Bottom of the lowest band, from local energies, in a rectangular lattice with plane group p2mg

A particle in the infinite continuum has H = −∇² + V, where

V = 0.1 C₁ + 0.05 C₂
C₁ = cos y
C₂ = sin x sin y

The coordinates are the phases bᵢ·r of the cell's reciprocal basis, so ∇² = ∂x² + 0.5∂y², with energies in units of ħ²b₁²/2m. Reciprocal vectors G = (h, j) have integer entries, and |G|² = h² + 0.5j². Bound the least energy E₀, which is measured from V's mean.

Bounds are rounded outwards (lower ones down, upper ones up). Percentages come from the printed numbers.

Term by term V ≥ −(0.1×1 + 0.05×1) = −0.15, and subdividing the cell proves V ≥ v = −0.112. To improve on E₀ ≥ −0.112, write H = (∇ + ∇S)†·(∇ + ∇S) + ε, with S real and periodic. Here ε = V + ∇²S − |∇S|² is the local energy of exp(−S). The first term is nonnegative and annihilates exp(−S), so min ε ≤ E₀ ≤ max ε (Barta).

Build S from C₁ and C₂. Each symmetrized wave C below has −∇²C = tC, so its coefficient in ∇Cᵢ·∇Cⱼ is that in CᵢCⱼ times (tᵢ + tⱼ − t)/2.

wave | t | size at most
C₁ | 0.5 | 1
C₂ | 1.5 | 1
C₃ = cos 2y | 2 | 1
C₄ = sin x sin 2y | 3 | 1
C₅ = cos 2x | 4 | 1
C₆ = cos 2x cos 2y | 6 | 1

C₁² = 1/2 + (1/2) C₃, so |∇C₁|² = 1/4 − (1/4) C₃
C₁C₂ = (1/2) C₄, so ∇C₁·∇C₂ = −(1/4) C₄
C₂² = 1/4 − (1/4) C₃ − (1/4) C₅ + (1/4) C₆, so |∇C₂|² = 3/8 − (1/8) C₃ + (1/8) C₅ − (3/8) C₆

For S = s₁C₁ + s₂C₂, ε has mean −0.25 s₁² − 0.375 s₂², and its terms include C₁ times 0.1 − 0.5 s₁ and C₂ times 0.05 − 1.5 s₂.

The coefficients 0.2 and 1/30 would make ∇²S cancel V. Tuned for a term-by-term estimate, S = 0.2 C₁ + 0.033 C₂ gives
ε = −0.010408375 + 0.0005 C₂ + 0.010136125 C₃ + 0.0033 C₄ − 0.000136125 C₅ + 0.000408375 C₆.
The waves add up to at most 0.01449 in size, so E₀ ≥ −0.0249.

Tuned for the true minimum, S = 0.18 C₁ + 0.032 C₂ gives
ε = −0.008484 + 0.01 C₁ + 0.002 C₂ + 0.008228 C₃ + 0.00288 C₄ − 0.000128 C₅ + 0.000384 C₆.
At (π/2, 3π/2), ε ≈ −0.0182, and subdivision proves −0.0188 ≤ ε ≤ 0.011 everywhere.

Since min ε is concave in S, it can be maximized numerically, and then proved by subdivision. The listed waves join S in order of their terms' sizes in the last ε above. The shortfall is measured from the upper end of −0.01023876 ≤ E₀ ≤ −0.01023875, which Ritz's method and a Schur complement give in 498 fully symmetric functions (the ground state is positive, so it has that symmetry).

waves in S | rounded coefficients of C₁, C₂ | E₀ ≥ | relative shortfall | time
C₁ and C₂ | 0.18, 0.032 | −0.0187 | 83% | 23 ms
+ C₃, C₄ | 0.20, 0.033 | −0.0116 | 13% | 42 ms
+ C₅, C₆ | 0.20, 0.033 | −0.01114 | 8.8% | 31 ms
+ 6 more from the previous row's ε | 0.20, 0.033 | −0.010250 | 0.11% | 0.1 s
+ 12 more from the previous row's ε | 0.20, 0.033 | −0.01023884 | 0.00088% | 72 ms

Second-order perturbation theory gives −0.1²×(1/2)/0.5 − 0.05²×(1/4)/1.5 ≈ −0.010417, which is provably too low, by about 1.7% of |E₀|.

Scale V by λ, and compare the first row's bound and relative shortfall with those of the Schur complement on the 3 functions of least t, which lowers λV among the rest to a floor proved afresh for each λ. Barta's bounds use the unrounded coefficients.

λ | E₀ at most | floor of λV | rounded coefficients in S | Barta | Schur
1 | −0.01023875 | −0.112 | 0.18, 0.032 | −0.0187 (83%) | −0.0102402 (0.014%)
4 | −0.13600 | −0.448 | 0.49, 0.11 | −0.178 (31%) | −0.13687 (0.64%)
16 | −1.044 | −1.79 | 1.1, 0.33 | −1.115 (6.8%) | −1.16 (11%)

Barta's bound is the higher only at λ = 16.